Certified bond orders and charges of resorcinol in the Hubbard model

The molecule is C₆H₆O₂, with the SMILES Oc1cccc(O)c1. Its eight heavy atoms, numbered in that order, have one π orbital each, and the eight bonds are 1–2–…–7, 2–8 and 6–8. The Hamiltonian is H = −t Σ hᵢⱼ + Σ εᵢnᵢ + U Σ nᵢ↑nᵢ↓, where hᵢⱼ = Σσ (c†ᵢσ cⱼσ + h.c.) hops along a bond. Here t = 1 and U = 1, so energies are in units of t. The site energy εᵢ is −2.5 on oxygens 1 and 7, and 0 elsewhere.

Consider the lowest state of this finite lattice model with 10 π electrons and total spin S = Sᶻ = 0, or the equal mixture if there are several. We bound its expectation values of 11 local operators X, such as h₃₄, n₁, n₂↑n₂↓ and S₃·S₄. A bond's order is ⟨hᵢⱼ⟩/2.

Bounds are rounded outwards (lower ones down, upper ones up). Ratios and percentages come from the printed numbers.

The Hückel levels are −3.018, −2.893, −1.715, −0.890, −0.754, 1.045, 1.146 and 2.078, so 10 free electrons close a shell below a gap of 1.799. Atom by atom, the frontier orbitals are (0.23, −0.40, −0.53, 0, 0.53, 0.40, −0.23, 0) at −0.754 and (0.08, −0.27, −0.32, 0.60, −0.32, −0.27, 0.08, 0.52) at 1.045. A Lanczos vector of spin 0 over 3136 determinants shows that the lowest singlet has ⟨H⟩ ≤ −15.2019, against −15.1067 for the best determinant found, a correlation energy of 0.0952. So that singlet's ⟨X⟩ lies between the least and greatest values over all moments that obey its ceiling on ⟨H⟩, make ⟨A†B⟩ a positive semidefinite matrix, and have ⟨A†Z⟩ = 0 for Z = Σnᵢ − 10 and the total Sᶻ and S⁺. They are also invariant under spin rotations and the symmetry (1↔7, 2↔6, 3↔5). A and B run over 1, cᵢσ, nᵢ, nᵢ↑nᵢ↓, cᵢ↑cᵢ↓ and the spins Sᵢ and the families below, together with adjoints, spin-rotated images and i ↔ j.

level | added | moments | ⟨H⟩ ≥ | room under the ceiling | room/correlation energy | seconds for all X
1 | nᵢ↓cᵢ↑ on the 8 atoms | 164 | −15.2592 | 0.0573 | 60% | 1.5
2 | Sᶻᵢcⱼ↑ + S⁻ᵢcⱼ↓ on the 8 bonds; Sᶻᵢcₖ↑ + S⁻ᵢcₖ↓ on the 10 pairs i, k two bonds apart | 621 | −15.2169 | 0.0150 | 16% | 9.6
3 | nᵢcⱼ↑ on the 8 bonds; c†ⱼ↓cᵢ↑cᵢ↓ on the 8 bonds; c†c and cc on all 28 pairs (the D, Q and G conditions) | 1683 | −15.2038 | 0.0019 | 2.0% | 89
4 | stationarity conditions, ⟨[H, A†B]⟩ = 0, true of any eigenstate, for A and B of the form cᵢ↑ or nᵢ↓cᵢ↑ | 1683 | −15.2037 | 0.0018 | 1.9% | 86

Each end of each interval on ⟨X⟩ has its own verified certificate.

X | free electrons | level 1 | level 2 | level 3 | level 4 | symmetry-averaged trial state
h₁₂ | 0.546 | [0.41, 0.78] | [0.502, 0.688] | [0.5636, 0.6283] | [0.5942, 0.5972] | 0.5960
h₂₃ | 1.272 | [1.08, 1.39] | [1.172, 1.318] | [1.2223, 1.2732] | [1.2441, 1.2517] | 1.2483
h₂₈ | 1.291 | [1.149, 1.339] | [1.218, 1.309] | [1.2525, 1.2839] | [1.2659, 1.2709] | 1.2693
h₃₄ | 1.337 | [1.209, 1.378] | [1.274, 1.353] | [1.3056, 1.3330] | [1.3170, 1.3223] | 1.3205
h₃₄ − h₁₂ | 0.791 | [0.51, 0.91] | [0.623, 0.822] | [0.6891, 0.7585] | [0.7211, 0.7269] | 0.7245
n₁ | 1.929 | [1.852, 1.958] | [1.884, 1.938] | [1.9035, 1.9223] | [1.9127, 1.9136] | 1.9131
n₂ | 0.933 | [0.83, 1.09] | [0.897, 1.024] | [0.9372, 0.9815] | [0.9579, 0.9608] | 0.9592
n₁↑n₁↓ | 0.931 | [0.854, 0.958] | [0.886, 0.939] | [0.9050, 0.9233] | [0.9141, 0.9149] | 0.9145
n₂↑n₂↓ | 0.218 | [0.121, 0.256] | [0.164, 0.233] | [0.1888, 0.2130] | [0.1993, 0.2022] | 0.2013
S₁·S₂ | −0.028 | [−0.23, 0.23] | [−0.050, −0.020] | [−0.0380, −0.0287] | [−0.0339, −0.0327] | −0.0334
S₃·S₄ | −0.168 | [−0.51, 0.51] | [−0.231, −0.176] | [−0.2107, −0.1924] | [−0.2057, −0.1970] | −0.2009

Level 1 proves that bond 3–4 has a higher order than 1–2. Level 2 proves that the interaction lowers ⟨S₃·S₄⟩. Level 3 proves that the interaction lowers ⟨n₂↑n₂↓⟩ and that atom 2 has a positive π charge. Subtracting level 4's intervals of h₃₄ and h₁₂ would give [0.7198, 0.7281], 1.43 times as wide as bounding the difference itself.

A worse trial state raises the ceiling. At level 3 the interval for h₁₂ then grows like this:

ceiling raised by | room | interval | width/√room
0 | 0.0019 | [0.5636, 0.6283] | 1.5
0.002 | 0.0039 | [0.5490, 0.6428] | 1.5
0.005 | 0.0069 | [0.5332, 0.6585] | 1.5
0.03 | 0.0319 | [0.4602, 0.7305] | 1.5

From the first row to the third, the width goes as the room to the power 0.51, near the ½ expected if the least energy at fixed ⟨X⟩ is quadratic in ⟨X⟩.